Casimir bounds for Mn₁₄ as a polyhedron of 9 quadrilaterals and 2 pentagons

Sites 1…6 are Mn²⁺ (s = 5/2); sites 7…14 are Mn³⁺ (s = 2). H = Σ J Sᵢ·Sⱼ over 23 bonds (model values, cm⁻¹):
J = 10 on 2–12, 3–13, 5–8, 6–7
J = −8 on 7–8, 7–10, 7–12, 8–9, 8–13, 9–10, 9–14, 10–11, 11–12, 11–14, 12–13, 13–14
J = 3 on 1–2, 1–4, 1–6, 2–3, 3–4, 4–5, 5–6
Bound E₀, the lowest of its 1.8×10¹⁰ energies, by splitting H into solvable pieces.

Bounds, including those in the coupled state's steps, are rounded outwards (lower ones down, upper ones up). Gaps, the slack and its shares come from the printed numbers.

If H is a sum of pieces, E₀ is at least the sum of their lowest eigenvalues. S(A) sums the spins on the sites A, so S(A)² = Σ s(s+1) + 2Σ Sᵢ·Sⱼ. Two such spins of sizes a and b, coupled to c (written a ⊗ b → c), have S(A)·S(B) = [c(c+1) − a(a+1) − b(b+1)]/2. Images are under the 4 symmetries generated by (1 4)(2 3)(5 6)(7 8)(9 10)(11 14)(12 13) and (1 4)(2 5)(3 6)(7 13)(8 12)(9 11)(10 14).

Minimizing each bond, E₀ ≥ −7×3×(5/2)×(5/2 + 1) − 4×10×2×(5/2 + 1) − 12×8×2×2 = −847.75. That would need S₁·S(2,4,6) = −3×8.75 = −26.25, below its minimum −21.25.

A star is a site with some of its neighbours. A linear program shares the couplings among stars:
  1.5 S₁·S(2,4,6) ≥ −1.5×(5/2)×(15/2 + 1) = −31.875; likewise S₄·S(1,3,5)
  1.5 S₂·S(1,3,12) ≥ −1.5×(5/2)×(7 + 1) = −30; likewise S₃·S(2,4,13), S₅·S(4,6,8) and S₆·S(1,5,7)
  8.5 S₂·S₁₂ ≥ −8.5×2×(5/2 + 1) = −59.5; likewise S₃·S₁₃, S₅·S₈ and S₆·S₇
  −8 S₇·S₈ ≥ −8×2×2 = −32; likewise S₁₂·S₁₃
  −8 S₇·S₁₀ ≥ −8×2×2 = −32; likewise S₈·S₉, S₁₁·S₁₂ and S₁₃·S₁₄
  −8 S₇·S₁₂ ≥ −8×2×2 = −32; likewise S₈·S₁₃
  −8 S₉·S₁₀ ≥ −8×2×2 = −32; likewise S₁₁·S₁₄
  −8 S₉·S₁₄ ≥ −8×2×2 = −32; likewise S₁₀·S₁₁
Pairs in several pieces get their full J: 2×1.5 = 3 on 1–2, 1–4, 2–3; 8.5 + 1.5 = 10 on 2–12 (and pairs equivalent by symmetry). So E₀ ≥ −2×31.875 − 4×30 − 4×59.5 − 2×32 − 4×32 − 2×32 − 2×32 − 2×32 = −805.75. Bicliques such as S(1,3)·S(2,4) gain nothing.

Any state's mean energy bounds E₀ from above. A collinear state with 2, 3, 5, 6 down frustrates 1–4, 2–3, 5–6 and gives −4×50 − 12×32 − 4×18.75 + 3×18.75 = −602.75. In a coupled state Sᵢ acts as gᵢS(A) (projection theorem), with g = 1 at first. Joining A to B adds the energy K times the product S(A)·S(B), where K = Σ J gᵢgⱼ over the bonds between them:
  Align S(2,6) to 5: g = 1/2.
  Align S(4,9,13,14) to 17/2: g = 4/17 for s = 2 and 5/17 for s = 5/2, inner bonds −2×8×4 = −64.
  Align S(7,10,11,12) to 8: g = 1/4, inner bonds −4×8×4 = −128.
  S₁ with S(2,6), 5/2 ⊗ 5 → 5/2: product (8.75 − 8.75 − 30)/2 = −15, K = 2×3×(1/2) = 3, energy −45; g scales by (8.75 − 15)/8.75 = −5/7 and 12/7.
  S₃ with S(4,9,13,14), 5/2 ⊗ 17/2 → 6: product (42 − 8.75 − 80.75)/2 = −23.75, K = 3×(5/17) + 10×(4/17) = 55/17, energy −5225/68; g scales by (8.75 − 23.75)/42 = −5/14 and 19/14.
  S(3,4,9,13,14) with S₈, 6 ⊗ 2 → 8: product (72 − 42 − 6)/2 = 12, K = −2×8×(38/119) = −608/119, energy −7296/119; g scales by (42 + 12)/72 = 3/4 and 1/4.
  S(1,2,6) with S(7,10,11,12), 5/2 ⊗ 8 → 11/2: product (35.75 − 8.75 − 72)/2 = −22.5, K = 2×10×(1/4)×(6/7) = 30/7, energy −675/7; g scales by (8.75 − 22.5)/35.75 = −5/13 and 18/13.
  S(3,4,8,9,13,14) with S₅, 8 ⊗ 5/2 → 11/2: product (35.75 − 72 − 8.75)/2 = −22.5, K = 3×(285/952) + 10×(1/4) = 3235/952, energy < −76.4574; g scales by (72 − 22.5)/35.75 = 18/13 and −5/13.
  S(1,2,6,7,10,11,12) with S(3,4,5,8,9,13,14), 11/2 ⊗ 11/2 → 11: product (132 − 35.75 − 35.75)/2 = 30.25, K = 3×(25/91)×(2565/6188) + 3×(−135/364)×(−30/91) + 3×(−5/13)×(−30/91) − 8×(9/26)×(9/26) − 3×8×(513/1547)×(9/26) < −2.624667, energy < −79.3961.
So E₀ ≤ −64 − 128 − 45 − 5225/68 − 7296/119 − 675/7 − 76.4574 − 79.3961 < −627.43, with S = 11.

method | certified E₀ | relative gap to −668.30
23 bonds | ≥ −847.75 | 27%
+ 84 stars | ≥ −805.75 | 21%
+ 10 bicliques | ≥ −805.75 | 21%
+ mixtures of S(A)², S(B)², S(A)·S(B) on pairs, ≤ 6 connected sites, stars or bicliques (0.9 s) | ≥ −720.75 | 7.8%
SDP, ⟨O†O⟩ ≥ 0 for O linear in the spins (28 moments, <0.1 s) | ≥ −925.57 | 38%
SDP, O quadratic (1127 moments, 3 s) | ≥ −673.79 | 0.82%
collinear | ≤ −602.75 | 9.8%
coupled | ≤ −627.43 | 6.1%
matrix-product state (80 multiplets kept, S = 10, 10 s) | ≤ −668.30 | 0

Uncertified ⟨Sᵢ·Sⱼ⟩, averaged over images, in the matrix-product state (coupled state in brackets): −6.28 (−7.18) on 1–2, −5.51 (3.44) on 1–4, −0.004 (3.77) on 2–3, −5.52 (−5.21) on 2–12, 2.98 (3.55) on 7–8, 3.79 (3.96) on 7–10, 3.77 (3.92) on 7–12, 3.89 (3.47) on 9–10, 3.99 (4.00) on 9–14. The last split's slack, −668.3 + 805.75 = 137.45, divides among its pieces by how far their means in that state (from unrounded correlations) exceed their minima:
piece | mean | minimum | share with images
8.5 S₂·S₁₂ | −46.9 | −59.5 | 37%
1.5 S₂·S(1,3,12) | −17.7 | −30 | 36%
−8 S₇·S₈ | −23.9 | −32 | 12%
1.5 S₁·S(2,4,6) | −27.1 | −31.875 | 7%
−8 S₇·S₁₀ | −30.3 | −32 | 5%
−8 S₇·S₁₂ | −30.2 | −32 | 3%
−8 S₉·S₁₀ | −31.16 | −32 | 1%
−8 S₉·S₁₄ | −31.93 | −32 | <0.5%
Rounding makes the shares total 101%.